Spectral gap of wires joined as a wheel with six spokes

The wires are AB, AC, AE, AF, BC, BG, CD, EF of length 1; AD, AG, DE, FG of length 2. The Hamiltonian is −d²/dx², with ψ continuous and outgoing slopes that add up to zero at each vertex, so λ₁ = 0. Bound the gap λ₂. Does an extra wire raise it or lower it?

Bounds are rounded outwards (lower ones down, upper ones up). Percentages and ratios come from the printed bounds.

No single cut disconnects the graph, so rearrangement compares it with a ring of the same length 16: λ₂ ≥ π²/64 ≥ 0.154.

From above, take ψ linear on each wire, with A = 0, B = 1, C = −1, D = −3, E = −1, F = 1, G = 3.

wire | ℓ | ∫ψ′² | ∫ψ | ∫ψ²
AB | 1 | 1 | 1/2 | 1/3
AC | 1 | 1 | −1/2 | 1/3
AD | 2 | 9/2 | −3 | 6
AE | 1 | 1 | −1/2 | 1/3
AF | 1 | 1 | 1/2 | 1/3
AG | 2 | 9/2 | 3 | 6
BC | 1 | 4 | 0 | 1/3
BG | 1 | 4 | 2 | 13/3
CD | 1 | 4 | −2 | 13/3
DE | 2 | 2 | −4 | 26/3
EF | 1 | 4 | 0 | 1/3
FG | 2 | 2 | 4 | 26/3
all | 16 | 33 | 0 | 40

Its mean is zero, so λ₂ ≤ 33/40 = 33/40 ≤ 0.8250.

On all such functions, ∫ψ′² − 0.81∫ψ² has the diagonal (2.84, 2.19, 2.19, 0.65, 1.42, 1.42, 0.65) and the off-diagonals −1.135 for ℓ = 1 and −0.77 for ℓ = 2. Of its pivots 2.84, 1.74, 0.283, −10.1, 2.29, 1.12, 0.060, one is negative, so these functions' gap exceeds 0.81. The rest of a general ψ vanishes at the vertices, adds its energy without a cross term, and costs at least π²/4. By Cauchy–Schwarz, 1/λ₂ ≤ 1/0.81 + 4/π², so λ₂ ≥ 0.6098. Dividing the wires into equal elements, the same two arguments give:

length | nodes | lower | upper | width/upper | time
1 | 11 | 0.669 | 0.719 | 7.0% | 1 ms
1/2 | 27 | 0.677 | 0.690 | 1.9% | 1 ms
1/4 | 59 | 0.6788 | 0.6818 | 0.44% | 4 ms
1/8 | 123 | 0.67925 | 0.67999 | 0.11% | 10 ms

On a wire of length ℓ, a solution of energy k² is fixed by its end values, which allows an exact count. The number of levels below k² is Σ⌊kℓ/π⌋ plus the number of negative Gaussian pivots of the vertex matrix with diagonal Σ cot kℓ and off-diagonals −1/sin kℓ.

Here every kℓ is below π, so only the pivots count.

k | pivots, A to G | count
0.82424 | 3.55, 2.25, 0.673, −5.95, 3.06, 1.51, 9.8×10⁻⁵ | 1
0.82425 | 3.54, 2.25, 0.673, −5.95, 3.06, 1.51, −3.4×10⁻⁵ | 2

The count alone gives 0.679371 ≤ λ₂ ≤ 0.679389, and its lower bound is 4.4 times the first one.

An extra wire adds both a connection and some length. The same count is repeated for four of the 21 pairs of vertices, starting where the trial ψ differs most.

added | ℓ | trial ψ at its vertices | new λ₂ ≥ | new λ₂ ≤ | change of midpoint
DG | 1 | −3, 3 | 1.0278 | 1.0279 | +51%
DG | 3 | −3, 3 | 0.74954 | 0.74955 | +10%
DG | 8 | −3, 3 | 0.18640 | 0.18641 | −73%
AG | 1 | 0, 3 | 0.74022 | 0.74023 | +9.0%
AG | 3 | 0, 3 | 0.58896 | 0.58897 | −13%
AG | 8 | 0, 3 | 0.18786 | 0.18787 | −72%
DE | 1 | −3, −1 | 0.65487 | 0.65488 | −3.6%
DE | 3 | −3, −1 | 0.51334 | 0.51335 | −24%
DE | 8 | −3, −1 | 0.17595 | 0.17596 | −74%
AF | 1 | 0, 1 | 0.68552 | 0.68553 | +0.90%
AF | 3 | 0, 1 | 0.65661 | 0.65662 | −3.4%
AF | 8 | 0, 1 | 0.18911 | 0.18912 | −72%

Among these, the largest rise is 51%, for DG of length 1, and the largest fall is 74%, for DE of length 8.